Gap between bands −2 and −1 of a Dirac cone in a hexagonal superlattice with plane group p3m1

In the infinite plane, H = σ·p + U + mσz with p = −i∇ and

U = 0
m = 0.3 + 0.1 C₁ − 0.1 C₂ + 0.1 C₃
C₁ = cos x + cos y + cos(x − y)
C₂ = sin x − sin y − sin(x − y)
C₃ = cos(2x − y) + cos(x − 2y) + cos(x + y)

The coordinates are the phases of the reciprocal basis vectors b₁ and b₂, the second anticlockwise of the first, and energies are in units of ħ|b₁| times the cone's velocity. Reciprocal vectors G = (h, j) have integer entries, and |G|² = h² + hj + j². Number the bands in order as …, −1, 1, …, continuing from the bare cones. Bound Δ = min E₋₁(k) − max E₋₂(k).

Bounds, including those on ‖W‖ and |k| below, are rounded outwards (lower ones down, upper ones up). Percentages and bounds on Δ come from the printed numbers.

Subdivision bounds the two entries of W = U + mσz: 0.04 ≤ 0.3 + 0.1 C₁ − 0.1 C₂ + 0.1 C₃ ≤ 0.91 and −0.91 ≤ −0.3 − 0.1 C₁ + 0.1 C₂ − 0.1 C₃ ≤ −0.04. So ‖W‖ ≤ 0.91.

H has no lowest level, so a truncated matrix A gives no bound by itself. In the window |E| < 1.2, and for |k| ≤ 0.578, an omitted wave keeps a margin d = |G| − 0.578 − 0.91 − 1.2. If every d is positive, the omitted block of H − E has an inverse between ±1/d, even while W is being switched on. So by the Schur complement, with N states kept, bands −2 and −1 lie between levels N/2 − 1 and N/2 of A − R and the same levels of A + R, where R = Σ W|p⟩⟨p|W/d over the omitted states. A bound counts only if it falls inside the window. Where a coarse search puts the edges:

states | least d | E₋₂ at (1/2, 0), in A | certified | E₋₁ at K′, in A | certified
14 | (√3 − 0.578) − 2.11 ≈ −0.956 | −0.64082 | no bound | −0.54427 | no bound
38 | (√7 − 0.578) − 2.11 ≈ −0.042 | −0.63577 | no bound | −0.54575 | no bound
86 | (√13 − 0.578) − 2.11 ≈ 0.918 | −0.636035 | [−0.636059, −0.636010] | −0.546427 | [−0.546445, −0.546408]

In A, E₋₂ is too low with 14 states and too high with 38 states, and E₋₁ is too high with 14 or 38 states. The lattice's symmetries, with the spin turned to match and time reversed for each reflection, leave 1/6 of the zone, a triangle with corners Γ = (0, 0), K′ = (2/3, −1/3) and K = (1/3, 1/3).

k | bare cones | E₋₂ | E₋₁
Γ | −1.000, 0 | [−0.9628, −0.9627] | [−0.2810, −0.2809]
(1/2, 0) | −0.500, −0.500 | [−0.6361, −0.6360] | [−0.5016, −0.5015]
K | −0.577, −0.577 | [−0.6876, −0.6875] | [−0.5344, −0.5343]
K′ | −0.577, −0.577 | [−0.6406, −0.6405] | [−0.5465, −0.5464]

A is affine in k. On a triangle, the top Ritz value of A + R in the centre's states up to band −2 is convex, and so greatest at a corner. Six triangles give E₋₂ ≤ −0.6053:

corners | top Ritz value there
Γ, (1/3, −1/6), (1/6, 1/6) | −0.9549, −0.7664, −0.7753
(1/6, 1/6), (1/3, −1/6), K | −0.7804, −0.7454, −0.6053
(1/3, −1/6), (1/2, −1/4), (5/12, −1/12) | −0.7712, −0.6799, −0.6903
(1/3, −1/6), (1/2, 0), K | −0.7328, −0.6131, −0.6204
(5/12, −1/12), (1/2, −1/4), (1/2, 0) | −0.6914, −0.6746, −0.6073
(1/2, −1/4), K′, (1/2, 0) | −0.6702, −0.6176, −0.6076

For E₋₁, add to A − R a large multiple of the projector on the centre's states up to band −2. By its rank, the least eigenvalue is still at most the level that bounds E₋₁. That is concave, and so least at a corner. Six triangles give E₋₁ ≥ −0.5856:

corners | least eigenvalue there
Γ, (1/3, −1/6), (1/6, 1/6) | −0.2827, −0.3949, −0.3947
(1/6, 1/6), (1/3, −1/6), (1/3, 1/12) | −0.3935, −0.3953, −0.4558
(1/6, 1/6), (1/3, 1/12), K | −0.4020, −0.4546, −0.5856
(1/3, −1/6), (1/2, 0), (1/3, 1/12) | −0.4012, −0.5335, −0.4535
(1/3, −1/6), K′, (1/2, 0) | −0.4143, −0.5855, −0.5265
(1/3, 1/12), (1/2, 0), K | −0.4709, −0.5115, −0.5645

Conversely, E₋₂ ≥ −0.63536 at (25/48, −1/24), found by the bisection below, and E₋₁ ≤ −0.546408 at K′, so Δ ≤ 0.088952. The slack is the distance to that, as a share of its size. Now bisect the worst cell repeatedly, each half keeping its parent's bound if that is better.

triangles | max E₋₂ ≤ | min E₋₁ ≥ | Δ ≥ | slack | time
6 + 6 | −0.6053 | −0.5856 | 0.0197 | 78% | 0.2 s
24 + 24 | −0.6306 | −0.5465 | 0.0841 | 5.5% | 0.8 s
100 + 24 | −0.63530 | −0.54647 | 0.08883 | 0.14% | 2.0 s

So 0.08883 ≤ Δ ≤ 0.088952. Discarding the cells whose bounds rule them out puts the maximum within 0.048 of (25/48, −1/24) and the minimum within 0.0091 of K′, up to symmetry, so the gap is indirect.